Forces and potentials from energy bounds for ¹A′ and ³A′ in LiH₂³⁺ (triangle with sides R and 3R/2 at 60°, R = 1.25 bohr)

Two electrons move in the continuum around fixed nuclei: H(1) is a distance R from H(2) and Li is 3R/2 from it, at an angle of 60°, where R = 1.25. In atomic units Ĥ = h₁ + h₂ + 1/r₁₂, with h = −∇²/2 − 1/r_H(1) − 1/r_H(2) − 3/r_Li. Energies omit the nuclear repulsion, 1/1.25 + 3/1.654 + 3/1.875 ≈ 4.214. The point group is Cs, with H(1) at (1.07, 0, 0), H(2) at (0.56, −1.14, 0) and Li at (−0.54, 0.38, 0). In each of the sectors ¹A′ (totally symmetric) and ³A′, the levels are E₀ ≤ E₁ ≤ …, with each multiplet counted once. What does an enclosure of E₀ prove about the exact state?

Bounds are rounded outwards (lower ones and ρ down, upper ones up), and the factor 2λ + 2c − s is rounded up. Relative widths come from the printed numbers.

Certified lower bounds on the levels of h include −5.653 (1a′), −3.025 (2a′), −2.278 (3a′) and −1.871 (4a′). Their sums bound the levels of Ĥ, as the repulsion is positive. Bazley's projection, 1/r₁₂ ≥ (Q r₁₂ Q)⁻¹ with Q spanned by the pairs of 19 orbitals, restores part of it:

sector | some low configurations without repulsion | Bazley's E₀ ≥ | Bazley's E₁ ≥
¹A′ | (1a′)² −11.306, 1a′ 2a′ −8.678, 1a′ 3a′ −7.931 | −9.760 | −7.989
³A′ | 1a′ 2a′ −8.678, 1a′ 3a′ −7.931, 1a′ 4a′ −7.524 | −8.067 | −7.305

A normalized ψ of K correlated Gaussians has λ = ⟨Ĥ⟩ and r = (Ĥ − λ)ψ. Even with half its kinetic energy, h is certified to stay above −10.9. So with T the electrons' kinetic energy and any s > 0, Ĥ + c ≥ (T + s)/2 for c = 21.8 + s/2. Given ρ ≤ E₁ and μ ≥ ⟨r|(Ĥ + c)⁻¹|r⟩, the weighted Temple inequality bounds λ − E₀ by ε = μ(ρ + c)/(ρ − λ). Where Bazley's bound on E₀ is closer, ε is the distance to that. The part χ of ψ orthogonal to the exact state lies above ρ and has ⟨χ|Ĥ − E₀|χ⟩ ≤ ε, so ‖χ‖² ≤ b = ε/(ρ − λ) and ⟨χ|T|χ⟩ ≤ τ = 2ε + (2λ + 2c − s)b. By hydrogen's inequality ⟨χ|1/r|χ⟩ ≤ ‖χ‖‖∇χ‖, its 1/r₁₂ is at most √(bτ), and its Σ1/r over both electrons twice that. For an operator A ≥ 0, √⟨A⟩ obeys the triangle inequality, so the exact mean lies between the two values (√⟨ψ|A|ψ⟩ ± √⟨χ|A|χ⟩)², once the larger is divided by 1 − b. Each step is rounded outwards, with μ covering the rounding of λ, and each ± has one more unit in its last digit for the rounding of the root before it.

¹A′ has ρ = −7.989, s = 5 and c = 24.3. Some smaller bases give:

K | λ | μ | ε | b | τ | √(T in ψ) ± √τ | exact T
32 | −9.60329 | 0.000980 | 0.00991 | 0.00614 | 0.170 | 2.673 ± 0.414 | [5.1, 9.6]
64 | −9.603670 | 9.48×10⁻⁵ | 0.000958 | 0.000594 | 0.0165 | 2.673 ± 0.130 | [6.4, 7.9]
128 | −9.6037052 | 9.53×10⁻⁶ | 0.0000963 | 5.97×10⁻⁵ | 0.00165 | 2.6726 ± 0.0408 | [6.92, 7.37]

At K = 256 (28 s), λ = −9.6037083 and μ = 1.61×10⁻⁶. Rounding up, ε = 0.0000163, b = 0.0000163/1.6147083 = 1.01×10⁻⁵, τ = 2·0.0000163 + 24.40·1.01×10⁻⁵ = 0.000280 and √(bτ) = 5.32×10⁻⁵.

A | mean in ψ | its root ± √(bound in χ) | exact mean | relative width
T | 7.14284 | 2.6726 ± 0.0169 | [7.05, 7.24] | 2.7%
1/r₁₂ | 1.534112 | 1.23859 ± 0.00731 | [1.516, 1.553] | 2.4%
Σ1/r_H(1) | 1.27714 | 1.1301 ± 0.0105 | [1.253, 1.301] | 3.8%
Σ1/r_H(2) | 1.11684 | 1.0568 ± 0.0105 | [1.094, 1.140] | 4.1%
Σ1/r_Li | 5.29556 | 2.3012 ± 0.0105 | [5.247, 5.345] | 1.9%

³A′ has ρ = −7.305, s = 5 and c = 24.3. Some smaller bases give:

K | λ | μ | ε | b | τ | √(T in ψ) ± √τ | exact T
32 | −8.0470 | 0.00352 | 0.0200 | 0.0270 | 0.783 | 2.416 ± 0.886 | [2.3, 11.3]
64 | −8.04844 | 0.000402 | 0.00919 | 0.0124 | 0.360 | 2.416 ± 0.601 | [3.2, 9.3]
128 | −8.04859 | 5.12×10⁻⁵ | 0.00118 | 0.00159 | 0.0462 | 2.416 ± 0.216 | [4.8, 7.0]

At K = 256 (29 s), λ = −8.048615 and μ = 7.33×10⁻⁶. Rounding up, ε = 0.000168, b = 0.000168/0.743615 = 0.000226, τ = 2·0.000168 + 27.51·0.000226 = 0.00656 and √(bτ) = 0.00122.

A | mean in ψ | its root ± √(bound in χ) | exact mean | relative width
T | 5.83610 | 2.4158 ± 0.0811 | [5.45, 6.24] | 14%
1/r₁₂ | 0.60068 | 0.7750 ± 0.0351 | [0.54, 0.66] | 20%
Σ1/r_H(1) | 1.80853 | 1.3448 ± 0.0495 | [1.67, 1.95] | 15%
Σ1/r_H(2) | 1.66181 | 1.2891 ± 0.0495 | [1.53, 1.80] | 16%
Σ1/r_Li | 3.67169 | 1.9162 ± 0.0495 | [3.48, 3.87] | 11%

The total energy E is E₀ ∈ [λ − ε, λ] plus the centres' own [4.2142, 4.2143]. The virial theorem gives the force on a uniform stretch, −R dE/dR = E + ⟨T⟩:

state | E | E + ⟨T⟩ | dE/dR | the frame tends to
¹A′ | [−5.3896, −5.3894] | [1.6604, 1.8506] | [−1.49, −1.32] | expand
³A′ | [−3.8346, −3.8343] | [1.6154, 2.4057] | [−1.93, −1.29] | expand

The exact means are ordered as follows.
T: ³A′ < ¹A′
1/r₁₂: ³A′ < ¹A′
Σ1/r_H(1): ¹A′ < ³A′
Σ1/r_H(2): ¹A′ < ³A′
Σ1/r_Li: ³A′ < ¹A′